⁶⁰Zn in the p3/2–f5/2–p1/2 shell model with a surface delta force, spin 2

⁶⁰Zn is modelled as two protons and two neutrons outside an inert ⁵⁶Ni core, in the finite basis of the orbits 1p3/2, 0f5/2 and 1p1/2 at ε = 0, 0.8 and 1.1 MeV. They interact only through the surface delta force −4πA δ(Ω₁₂), with all radial integrals set to 1 and A = 0.4 MeV. Bound E, the lowest of the 143 levels with spin I = 2.

Bounds are rounded outwards (lower ones down, upper ones up). Gaps come from the printed numbers, and each set of other percentages is rounded to sum to 100%, counting any unlisted rest.

Diagonal elements of the interaction V, in MeV:
p3/2–p3/2, J = 0…3: −0.80, −0.48, −0.16, −0.48
p3/2–f5/2, J = 1…4: −1.44, −0.57, −0.30, −0.57 (T = 0) and 0, −0.14, 0, −0.46 (T = 1)
p3/2–p1/2, J = 1, 2: −0.80, −0.48 (T = 0) and 0, −0.32 (T = 1)
f5/2–f5/2, J = 0…5: −1.20, −0.65, −0.27, −0.37, −0.11, −0.57
f5/2–p1/2, J = 2, 3: −0.32, −0.80 (T = 0) and −0.48, 0 (T = 1)
p1/2–p1/2, J = 0, 1: −0.40, −0.40
Between J = 0 pairs in p3/2, f5/2, p1/2, V ≈ [−0.80, −0.98, −0.57; −0.98, −1.20, −0.69; −0.57, −0.69, −0.40].

Average over all determinants of protons (p3/2)², neutrons (p3/2)². Pair counts times means of the unrounded V, isospin 0 then 1, are 2.5·(−0.480) + 3.5·(−0.267) for p3/2–p3/2. With Σε = 0, this centroid, taken without regard to spin, is −2.13.

H is the sum over 6 pairs of V + (ε₁ + ε₂)/3, whose lowest eigenvalues, with their (J, T), are at least −2.047 (0, 1), −2.029 (1, 0), −1.113 (1, 0) and −0.998 (2, 0). So E ≥ 6·(−2.047) ≥ −12.29. By Yang's bound one pair state holds at most 4·22/(2·24) = 11/6 pairs, so filling the multiplets gives E ≥ (11/2)·(−2.047) + (1/2)·(−2.029) ≥ −12.28.

Minimizing ⟨H⟩ over two-body density matrices that obey necessary conditions gives a lower bound. Coupled to good angular momentum, the matrix has 63 entries, with ⟨I²⟩ = 6 (which fixes the spin only on average). D, Q and G require ⟨O†O⟩ ≥ 0 for O = aa, a†a† and a†a, and T1 and T2 require ⟨O†O + OO†⟩ ≥ 0 for a†a†a† and a†a†a, in blocks labelled by the rank and isospin of O. Where a row's optimum clearly violates a block not yet imposed, one is named.
conditions | blocks, largest size | E ≥ | gap | violated eigenvalue | time
D | 10, 5 | −8.94 | 55% | G(0, 1): −0.35 | 30 ms
DQ | 20, 5 | −8.94 | 55% | G(0, 1): −0.35 | 40 ms
DG | 22, 8 | −7.31 | 18% | T2(3/2, 1/2): −0.033 | 70 ms
DQG | 32, 8 | −7.31 | 18% | T2(3/2, 1/2): −0.033 | 80 ms
+T1 | 45, 22 | −7.31 | 18% | T2(3/2, 1/2): −0.033 | 0.2 s
+T2 | 60, 66 | −7.07 | 13% | – | 1 s
From above, diagonalization (497 states, 20 ms) gives −6.51. So −7.07 ≤ E ≤ −6.51 MeV, with the lower bound from the +T2 row, whose own certificate isn't printed. Gaps to that upper bound are shares of 4.38 MeV, the trial state's gain below the centroid.

In the trial state, the DQG certificate's squares make up its gap of 0.80 MeV (G 94%, D 6%). Of its 12 G blocks, these matter most. Listed, from unrounded values, are the lowest eigenvalue at the DQ optimum, the MeV lost if the block is dropped, its squares' value in the trial state, and the main transitions in its leading square.
block | eigenvalue | loss | value | transitions
(0, 1) | −0.35 | 0.19 | 0.01 | 60% f5/2→f5/2, 26% p3/2→p3/2, 14% p1/2→p1/2
(1, 0) | −0.14 | 0.12 | 0.03 | 41% f5/2→p3/2, 21% p3/2→f5/2, 16% p3/2→p3/2
(2, 0) | −0.23 | 0.11 | 0.39 | 31% f5/2→p1/2, 26% p1/2→f5/2, 26% p1/2→p3/2
(3, 0) | −0.18 | 0.056 | 0.31 | 35% f5/2→p3/2, 25% f5/2→f5/2, 21% p3/2→p3/2

The orbits' occupations (uncertified), and the number of pairs in the fullest J = 0 isotriplet:
optimum | p3/2 | f5/2 | p1/2 | pairs
DQ | 1.15 | 2.29 | 0.57 | <0.001
DQG | 1.85 | 1.57 | 0.58 | 1.88
+T1 | 1.85 | 1.57 | 0.58 | 1.88
+T2 | 1.81 | 1.59 | 0.59 | 1.24
diagonalization | 1.74 | 1.44 | 0.82 | 0.78

The lowest level of each of these spins, with the same H, has these two lower bounds and upper bound:
I | DQG | +T2 | E ≤
0 | −7.71 | −7.44 | −7.29
2 | −7.31 | −7.07 | −6.51
4 | −6.26 | −6.04 | −5.49
6 | −4.47 | −4.24 | −3.41
8 | −1.71 | −1.64 | −1.63
Above the I = 0 level, I = 2 lies at 0.22 to 0.93, I = 4 lies at 1.25 to 1.95 and I = 6 lies at 3.05 to 4.03 MeV, and I = 8 lies above it too. A mixture of the I = 0 and 8 trial states has the same ⟨I²⟩ as I = 2 and an energy of at most −6.81, so no further positivity condition could lift that spin's bound above that energy.